Where Temple's bound loses for ¹A′, ³A′ and ³A″ in LiH₂³⁺ (triangle with sides R and 3R/2 at 90°, R = 1.25 bohr)

Two electrons move in the continuum around fixed nuclei: H(1) is a distance R from H(2) and Li is 3R/2 from it, at an angle of 90°, where R = 1.25. In atomic units Ĥ = h₁ + h₂ + 1/r₁₂, with h = −∇²/2 − 1/r_H(1) − 1/r_H(2) − 3/r_Li. Energies omit the nuclear repulsion, 1/1.25 + 3/1.875 + 3/2.2535 ≈ 3.731. The point group is Cs, with H(1) at (1.51, 0, 0), H(2) at (0.67, −0.93, 0) and Li at (−0.73, 0.31, 0). In each of the sectors ¹A′ (totally symmetric), ³A′ and ³A″ (transforming like z), the levels are E₀ ≤ E₁ ≤ …, with each multiplet counted once. How is a trial function's residual spread over kinetic energy, and what does weighting it gain?

Bounds are rounded outwards (lower ones and ρ down, upper ones up), and gaps and percentages come from the printed numbers. Gaps, w and w·m are rounded up, and shares of ‖r‖² down.

Certified lower bounds on the levels of h include −5.487 (1a′), −2.875 (2a′), −2.122 (3a′), −2.031 (1a″), −1.795 (4a′), −1.360 (2a″) and −1.172 (3a″). Their sums bound the levels of Ĥ, as the repulsion is positive. Bazley's projection, 1/r₁₂ ≥ (Q r₁₂ Q)⁻¹ with Q spanned by the pairs of 40 orbitals, restores part of it:

sector | some low configurations without repulsion | Bazley's E₀ ≥ | Bazley's E₁ ≥
¹A′ | (1a′)² −10.974, 1a′ 2a′ −8.362, 1a′ 3a′ −7.609 | −9.401 | −7.754
³A′ | 1a′ 2a′ −8.362, 1a′ 3a′ −7.609, 1a′ 4a′ −7.282 | −7.807 | −7.017
³A″ | 1a′ 1a″ −7.518, 1a′ 2a″ −6.847, 1a′ 3a″ −6.659 | −6.886 | −6.402

For a normalized ψ of K symmetrized correlated Gaussians, λ = ⟨Ĥ⟩ is an upper bound and r = (Ĥ − λ)ψ is the residual. If λ < ρ ≤ E₁, then (Ĥ − E₀)(Ĥ − ρ) ≥ 0, which gives Temple's E₀ ≥ λ − ‖r‖²/(ρ − λ). Even with half its kinetic energy, h is certified to stay above −10.9. So with T the electrons' kinetic energy and any s > 0, Ĥ + c ≥ (T + s)/2 for c = 21.8 + s/2. Dividing the product by Ĥ + c discounts the residual's short wavelengths, and gives the weighted bound E₀ ≥ λ − μ(ρ + c)/(ρ − λ) for a certified μ ≥ 2⟨r|(T + s)⁻¹|r⟩. Both norms are rounded up far enough to cover the rounding of λ.

Both norms come from m(t) = ⟨r|exp(−tT)|r⟩, in which kinetic energies above about 1/t are damped: ‖r‖² = m(0), and μ must be at least 2∫exp(−st)m(t)dt over t > 0. That integrand is convex, so trapezoids overestimate it, and any μ ≥ Σ w·m will do. The weight w is exp(−st) times the lengths of the intervals beside t, with 2/s for the unbounded one. Each sector's first table has m for several bases, and that sum for the largest, all rounded up. Its second compares some smaller bases' gaps with their error, estimated by the height δ of their λ above the best one.

¹A′ has ρ = −7.754, s = 5 and c = 24.3:

t | m, K = 16 | m, K = 64 | m, K = 256 | w | w·m
0 | 6.42 | 1.12 | 0.298 | 2.00×10⁻⁷ | 5.96×10⁻⁸
2×10⁻⁷ | not computed | not computed | 0.0346 | 1.00×10⁻⁶ | 3.46×10⁻⁸
1×10⁻⁶ | not computed | not computed | 0.00483 | 4.80×10⁻⁶ | 2.32×10⁻⁸
5×10⁻⁶ | not computed | 0.107 | 0.00103 | 1.90×10⁻⁵ | 1.96×10⁻⁸
2×10⁻⁵ | not computed | 0.0427 | 0.000464 | 9.50×10⁻⁵ | 4.41×10⁻⁸
0.0001 | 1.01 | 0.0133 | 0.000183 | 0.000480 | 8.79×10⁻⁸
0.0005 | 0.323 | 0.00389 | 6.99×10⁻⁵ | 0.00190 | 1.33×10⁻⁷
0.002 | 0.119 | 0.00124 | 2.62×10⁻⁵ | 0.00941 | 2.47×10⁻⁷
0.01 | 0.0262 | 0.000283 | 5.73×10⁻⁶ | 0.0457 | 2.62×10⁻⁷
0.05 | 0.00564 | 6.02×10⁻⁵ | 7.40×10⁻⁷ | 0.148 | 1.10×10⁻⁷
0.2 | 0.00128 | 9.74×10⁻⁶ | 8.58×10⁻⁸ | 0.203 | 1.75×10⁻⁸

The sum is at most 1.04×10⁻⁶. With μ = 1.05×10⁻⁶ and λ = −9.2620511 the gap is 1.05×10⁻⁶·16.546/1.5080511 ≤ 0.0000116, against Temple's 0.298/1.5080511 ≤ 0.198. So E₀ ∈ [−9.2620627, −9.2620511].

K | λ | δ | ‖r‖² | μ | Temple gap/δ | weighted gap/δ
4 | −9.209 | 0.0531 | 23.1 | 0.112 | 299 | 24
8 | −9.249 | 0.0131 | 13.1 | 0.0272 | 669 | 23
16 | −9.2596 | 0.00245 | 6.42 | 0.00516 | 1740 | 23
32 | −9.26175 | 0.000301 | 3.09 | 0.000697 | 6809 | 25
64 | −9.262027 | 2.41×10⁻⁵ | 1.12 | 6.09×10⁻⁵ | 30817 | 28

³A′ has ρ = −7.017, s = 5 and c = 24.3:

t | m, K = 16 | m, K = 64 | m, K = 256 | w | w·m
0 | 7.15 | 1.34 | 0.289 | 1.00×10⁻⁶ | 2.89×10⁻⁷
1×10⁻⁶ | not computed | not computed | 0.0208 | 5.00×10⁻⁶ | 1.04×10⁻⁷
5×10⁻⁶ | not computed | not computed | 0.00668 | 1.90×10⁻⁵ | 1.27×10⁻⁷
2×10⁻⁵ | not computed | 0.151 | 0.00217 | 9.50×10⁻⁵ | 2.07×10⁻⁷
0.0001 | 2.37 | 0.0646 | 0.000816 | 0.000480 | 3.92×10⁻⁷
0.0005 | 0.801 | 0.0196 | 0.000320 | 0.00190 | 6.08×10⁻⁷
0.002 | 0.376 | 0.00682 | 0.000138 | 0.00941 | 1.30×10⁻⁶
0.01 | 0.103 | 0.00166 | 4.18×10⁻⁵ | 0.0457 | 1.92×10⁻⁶
0.05 | 0.0192 | 0.000458 | 8.35×10⁻⁶ | 0.148 | 1.24×10⁻⁶
0.2 | 0.00344 | 8.91×10⁻⁵ | 1.15×10⁻⁶ | 0.203 | 2.34×10⁻⁷

The sum is at most 6.43×10⁻⁶. With μ = 6.43×10⁻⁶ and λ = −7.793933 the gap is 6.43×10⁻⁶·17.283/0.776933 ≤ 0.000144, against Temple's 0.289/0.776933 ≤ 0.372. So E₀ ∈ [−7.794077, −7.793933].

K | λ | δ | ‖r‖² | μ | Temple gap/δ | weighted gap/δ
1 | −7.023 | 0.771 | 25.2 | 1.14 | 5447 | 4259
2 | −7.575 | 0.219 | 24.5 | 0.364 | 200 | 51
4 | −7.703 | 0.0909 | 17.4 | 0.122 | 279 | 34
8 | −7.761 | 0.0329 | 12.3 | 0.0567 | 503 | 40
32 | −7.7925 | 0.00143 | 3.51 | 0.00311 | 3165 | 48

³A″ has ρ = −6.402, s = 5 and c = 24.3:

t | m, K = 16 | m, K = 64 | m, K = 256 | w | w·m
0 | 4.91 | 1.56 | 0.358 | 5.00×10⁻⁶ | 1.79×10⁻⁶
5×10⁻⁶ | not computed | not computed | 0.00844 | 2.00×10⁻⁵ | 1.69×10⁻⁷
2×10⁻⁵ | not computed | 0.151 | 0.00389 | 9.50×10⁻⁵ | 3.70×10⁻⁷
0.0001 | 1.01 | 0.0452 | 0.00164 | 0.000480 | 7.88×10⁻⁷
0.0005 | 0.306 | 0.0145 | 0.000673 | 0.00190 | 1.28×10⁻⁶
0.002 | 0.128 | 0.00502 | 0.000308 | 0.00941 | 2.90×10⁻⁶
0.01 | 0.0363 | 0.00142 | 0.000108 | 0.0457 | 4.94×10⁻⁶
0.05 | 0.00953 | 0.000281 | 2.78×10⁻⁵ | 0.148 | 4.12×10⁻⁶
0.2 | 0.00190 | 4.61×10⁻⁵ | 5.23×10⁻⁶ | 0.203 | 1.07×10⁻⁶

The sum is at most 1.75×10⁻⁵. With μ = 1.75×10⁻⁵ and λ = −6.875495 the gap is 1.75×10⁻⁵·17.898/0.473495 ≤ 0.000662, against Temple's 0.358/0.473495 ≤ 0.757. So E₀ ∈ [−6.876157, −6.875495].

K | λ | δ | ‖r‖² | μ | Temple gap/δ | weighted gap/δ
2 | −6.686 | 0.189 | 22.8 | 0.313 | 425 | 104
4 | −6.815 | 0.0605 | 16.4 | 0.0895 | 656 | 64
8 | −6.860 | 0.0155 | 8.26 | 0.0218 | 1164 | 55

At most 2.72 m(t) of ‖r‖² can lie at kinetic energies T < 1/t, so the rest lies higher. That share is shown for the largest basis, using a lower bound on its ‖r‖². The table also gives the factors by which the error and the two norms fall as K grows, and the enclosure's width relative to the ionization energy (the ion's ground energy, from a separate trial function, less this level's upper bound: −5.484 + 9.262 = 3.778 for ¹A′, −5.484 + 7.793 = 2.309 for ³A′, −5.484 + 6.875 = 1.391 for ³A″).

sector | share of ‖r‖² | K | δ falls by | μ by | ‖r‖² by | width | seconds for the largest basis
¹A′ | 1 − 2.72·0.00483/0.297 ≥ 95% at T > 1000000 | 16 → 64 | 102 | 85 | 5.7 | 0.00031% | 28
³A′ | 1 − 2.72·0.0208/0.288 ≥ 80% at T > 1000000 | 4 → 32 | 64 | 39 | 5.0 | 0.0062% | 25
³A″ | 1 − 2.72·0.00844/0.356 ≥ 93% at T > 200000 | 2 → 8 | 12 | 14 | 2.8 | 0.048% | 41